The 4fσ level of NeH¹⁰⁺ at R = 2.5 bohr

An electron in ℝ³ has H = −½Δ − 10/r_A − 1/r_B in atomic units, with A and B fixed 2.5 apart. In ξ = (r_A+r_B)/2.5 and η = (r_B−r_A)/2.5, 4fσ has axial angular momentum m = 0, no node in ξ and 3 nodes in η. We enclose the 4fσ eigenvalue E.

Bounds are rounded outwards (lower ones down, upper ones up). Gaps and percentages come from the printed numbers, unless stated otherwise.

At R = 0 the level is the 4f state of charge 11, at −121/32. 1sσ, 2pσ, 3dσ and 4fσ never cross, so at large R they end at −50 (n = 1 on A), −25/2 (n = 2 on A), −50/9 (n = 3 on A) and −25/8 (n = 4 on A), 4fσ with parabolic numbers n₁ = 0, n₂ = 3.

With E = −(8/25)p², 2r_Ar_B(H−E) splits into
X = −∂(ξ²−1)∂ + p²(ξ²−1) − 27.5ξ on ξ > 1 and Y = −∂(1−η²)∂ + p²(1−η²) − 22.5η on |η| < 1.
Let α be X's lowest eigenvalue, and β Y's fourth. Both grow with p, and they cancel at the p of 4fσ. So any p and λ with α ≥ λ ≥ −β prove E ≥ −(8/25)p², and the reverse inequalities prove the reverse.

For a lower bound take p = 3.63 and λ = −23.75, and put ν = 27.5/2p = 125/33 and x = 7.26(ξ−1). Expand in Laguerre functions, f = e^(−x/2) Σ cₖLₖ(x). X is the diagonal 14.52(k+1/2) − ν(ν−1) − 27.5, plus D†D with D = x d/dx + x/2 − 92/33. D†D is a sum of squares that link neighbouring k. Dropping the squares that reach k ≥ 3 can only lower X + 23.75. It leaves a diagonal tail ≥ 36.5 and this form, exact in the proof and rounded here:
−7.050c₀² + 7.470c₁² + 21.99c₂² + (2.788c₀ + c₁)² + (1.788c₁ + 2c₂)².
Gaussian elimination, here and below on the exact form, gives the pivots 0.722 (c₀), 0.903 (c₁), 11.8 (c₂). Each negative one counts an eigenvalue under λ, and with no negative pivot, α ≥ −23.75.

On series Σ (2l+1)uₗPₗ(η) of Legendre polynomials, Y − 23.75 has the form Σ [(2l+1)(l²+l−46.25)uₗ² + 22.5(l+1)(uₗ−uₗ₊₁)² + 13.1769(l+1)(l+2)(uₗ−uₗ₊₂)²/(2l+3)]. Dropping the squares that reach l ≥ 9 leaves a tail ≥ 43.75 and this symmetric 9×9 band matrix:
l | diagonal | to l+1 | to l+2 | pivot
0 | −14.97 | −22.5 | −8.785 | −15.0
1 | −49.44 | −45 | −15.81 | −15.6
2 | −57.38 | −67.5 | −22.59 | 12.5
3 | −37.16 | −90 | −29.28 | −121
4 | 24.78 | −112.5 | −35.94 | 180
5 | 140.6 | −135 | −42.57 | 116
6 | 322.4 | −157.5 | −49.19 | 122
7 | 526.3 | −180 | – | 140
8 | 666.9 | – | – | 141
With 3 negative pivots, β ≥ 23.75 and E ≥ −(8/25)(3.63)² ≥ −4.217.

For an upper bound keep every square, but set the coefficients with k ≥ 3 or l ≥ 9 to zero, which can only raise α and β. At p = 3.6, λ = −23.8 and ν = 275/72, X + 23.8 gives
−7.269c₀² + 7.131c₁² + 21.53c₂² + (2.819c₀ + c₁)² + (1.819c₁ + 2c₂)² + (0.8194c₂)²,
which is about −12 at (c₀, c₁, c₂) = (18, −5, 1), so α < −23.8. Y − 23.8 gives Σ [(2l+1)(l²+l−46.3)uₗ² + 22.5(l+1)(uₗ−uₗ₊₁)² + 12.96(l+1)(l+2)(uₗ−uₗ₊₂)²/(2l+3)]:
l | diagonal | to l+1 | to l+2 | pivot
0 | −15.16 | −22.5 | −8.64 | −15.2
1 | −49.85 | −45 | −15.55 | −16.5
2 | −58.14 | −67.5 | −22.22 | 9.70
3 | −38.25 | −90 | −28.8 | −165
4 | 23.36 | −112.5 | −35.35 | 158
5 | 138.9 | −135 | −41.87 | 101
6 | 320.3 | −157.5 | −48.38 | 79.9
7 | 579.8 | −180 | – | −48.9
8 | 929.2 | – | – | 2915
With 4 negative pivots, β < 23.8 and E < −4.147.

Keeping N Laguerre and L Legendre terms, and tuning p, gives these bounds on E. The spreads are the distances between the two bounds on α, and on β, at the true p.
N | L | α spread | β spread | lower | upper | gap/(−E) | time
0 | 0 | – | – | −115 | none | – | 5 ms
2 | 5 | 0.2 | 11 | −7.91 | −3.50 | 105% | 6 ms
2 | 7 | 0.2 | 1 | −4.51 | −4.08 | 10% | 7 ms
3 | 9 | 0.0007 | 0.06 | −4.201 | −4.181 | 0.48% | 7 ms
3 | 11 | 0.0007 | 0.0005 | −4.18363 | −4.18324 | 0.0093% | 8 ms
4 | 13 | 1×10⁻⁷ | 1×10⁻⁶ | −4.18330075 | −4.18330033 | 1.0×10⁻⁵% | 7 ms
The first row, with no squares, solves 2p + 13.75/p − 189.0625/p² = 38. With long cuts but one whole group of squares omitted, the bound is −16.1 without 22.5(1−η) (285% too low), −12.3 without p²(1−η²) (194% too low) and −5.85 without D†D (40% too low).

Uncertified, the eigenfunctions of X and Y for 4fσ have ⟨ξ⟩ = 1.226, ⟨ξ²⟩ = 1.549, ⟨η⟩ = −0.440 and ⟨η²⟩ = 0.510. So ⟨1/r_A⟩ = (4/5)(1.226 − 0.440)/(1.549 − 0.510) = 0.605, ⟨1/r_B⟩ = (4/5)(1.226 + 0.440)/(1.549 − 0.510) = 1.28. Their unrounded values give ⟨−½Δ⟩ = 3.15 and, by the virial theorem, dE/dR = 0.41.

Going through the components of 4f, cuts that reach a gap of 0.01% before rounding give:
level | ξ, η nodes | p | N | L | E
4fσ | 0, 3 | 3.6 | 3 | 11 | [−4.1837, −4.1832]
4fπ | 0, 2 | 3.4 | 3 | 10 | [−3.6837, −3.6834]
4fδ | 0, 1 | 3.3 | 3 | 9 | [−3.5394, −3.5393]
4fφ | 0, 0 | 3.3 | 3 | 7 | [−3.4670, −3.4667]
This proves 4fσ < 4fπ < 4fδ < 4fφ.